Bounds on the spread of a π₂ hole in indole

Indole, C₈H₇N, has the SMILES c1ccc2[nH]ccc2c1, whose order numbers its heavy atoms. It is held planar, with these (y, z) in Å: C1 (−0.72, −2.09), C2 (0.69, −2.09), C3 (1.41, −0.90), C4 (0.69, 0.29), N5 (1.12, 1.60), C6 (0.02, 2.45), C7 (−1.13, 1.70), C8 (−0.73, 0.32), C9 (−1.43, −0.90). Hydrogens lie on the outer bisectors, with C–H = 1.09 Å and N–H = 1.01 Å. Ĥ is the Coulomb Hamiltonian of 8 of its 10 valence π electrons (54 electrons in all are frozen) in 8 orbitals: π₂² π₃² π₄² π₅² of Hartree–Fock (RHF) in 6-31G, and the 4 virtual π combinations closest to the STO-3G space. Its rounded integrals define a finite-basis problem, not the continuum one. Energies are in eV, with totals counted from E(RHF) = −361.334 Eh. The Fock levels are π₂ −12.56 (22% on C1), π₃ −10.41 (27% on C7), π₄ −8.14 (29% on C1), π₅ −7.59, π₆ 5.70, π₇ 7.10, π₈ 9.17 (32% on C7) and π₉ 13.08 (21% on C8). Percentages are uncertified weights of orbitals on atoms and, below, of vectors in excitations i → a of the RHF determinant (only the largest are listed).

ψ is the lowest of 1764 ¹A′ states (in Cs). An electron is suddenly removed from π₂. Bound the probability F(t) that the ion is left less than t above ψ, from k Lanczos steps on the normalized hole state. Their diagonal and off-diagonal elements a_k and b_k are fixed by its first 2k energy moments (ψ comes from an untimed, verified diagonalization). Bounds are rounded outwards. Widths are taken from the printed bounds; other table entries, intermediate steps and diagnostics use unrounded values.

The π₂ spin orbital has occupation 0.9844, and its hole spreads over 2352 ²A″ states with mean a₁ = 12.872, against Koopmans' 12.55. The variance, b₁² = 2.848², is 24% π₄ π₅ → π₆, 15% π₄² → π₇ and 8.4% π₃ π₅ → π₇. By Cantelli, F(9) ≤ 2.848²/(2.848² + 3.872²) ≈ 0.352 and F(21) ≥ 8.128²/(2.848² + 8.128²) ≈ 0.890.

With a₂ = 19.260 and b₂ = 5.967, the orthonormal polynomials at t = 15 are p₁ = 2.128/2.848 = 0.7472 and p₂ = (−4.260×0.7472 − 2.848)/5.967 = −1.0107. So a line at 15 can hold at most 1/(1 + 0.7472² + 1.0107²) ≈ 0.388. It does so when the Lanczos matrix is extended to 3×3 with the diagonal element 15 − 5.967×0.7472/(−1.0107) ≈ 19.4, which gives the rounded weights 0.5870 at 10.9, 0.3877 at 15 and 0.0253 at 25.6. By the Chebyshev–Markov–Stieltjes inequalities, its weight below t, without and with that line, encloses the true one: F(15) is in [0.586, 0.975]. No gap is needed.

The chain goes on with (a, b) = (28.6, 7.5), (34.8, 12.3), …, and 32 steps take 74 ms. The table bounds F(t), and its last row the most that any cell of a fine partition of the energy axis can hold:
t | k = 1 | k = 2 | k = 4 | k = 8 | k = 16 | k = 32
9 | [0, 0.352] | [0, 0.159] | [0, 0.015] | [0, 0.003] | [0, 0.001] | [0, 0.001]
11 | [0, 0.699] | [0, 0.618] | [0, 0.428] | [0, 0.238] | [0, 0.024] | [0, 0.003]
12 | [0, 0.915] | [0, 0.907] | [0.303, 0.802] | [0.549, 0.767] | [0.722, 0.745] | [0.738, 0.741]
13 | [0.001, 1] | [0.166, 0.951] | [0.611, 0.819] | [0.690, 0.781] | [0.735, 0.749] | [0.739, 0.742]
14 | [0.135, 1] | [0.420, 0.965] | [0.686, 0.843] | [0.717, 0.803] | [0.738, 0.763] | [0.740, 0.752]
15 | [0.357, 1] | [0.586, 0.975] | [0.716, 0.883] | [0.730, 0.846] | [0.740, 0.803] | [0.744, 0.785]
17 | [0.677, 1] | [0.750, 0.992] | [0.757, 0.988] | [0.769, 0.982] | [0.802, 0.969] | [0.828, 0.955]
21 | [0.890, 1] | [0.892, 1] | [0.954, 0.997] | [0.963, 0.995] | [0.972, 0.993] | [0.977, 0.990]
any one line | ≤ 1 | ≤ 0.92 | ≤ 0.79 | ≤ 0.75 | ≤ 0.75 | ≤ 0.74

Diagonalization (uncertified) finds the main lines 0.74 at 11.36 (69% π₂ hole), 0.034 at 15.36 (24% π₃ π₄ → π₆), 0.052 at 16.41 (31% π₄ π₅ → π₈) and 0.040 at 16.65 (18% π₃ π₅ → π₇). The widest interval left, at t = 17, is 0.35 eV from the line at 16.65. By k = 32, at least 26% of the π₂ hole is provably outside its strongest line.

For each hole, the same bounds on F at a window's two ends bound the weight in it:
hole | occupation | a₁ | b₁ | k | heaviest Ritz line | window | weight in it
π₂ | 0.984 | 12.87 | 2.85 | 32 | 0.739 at 11.36 | 9 to 13 | [0.739, 0.742]
π₃ | 0.977 | 10.86 | 2.68 | 32 | 0.901 at 10.06 | 8 to 12 | [0.902, 0.905]
π₄ | 0.969 | 8.74 | 2.86 | 32 | 0.931 at 8.07 | 6 to 10 | [0.940, 0.941]
π₅ | 0.961 | 8.31 | 2.83 | 32 | 0.934 at 7.66 | 6 to 10 | [0.943, 0.945]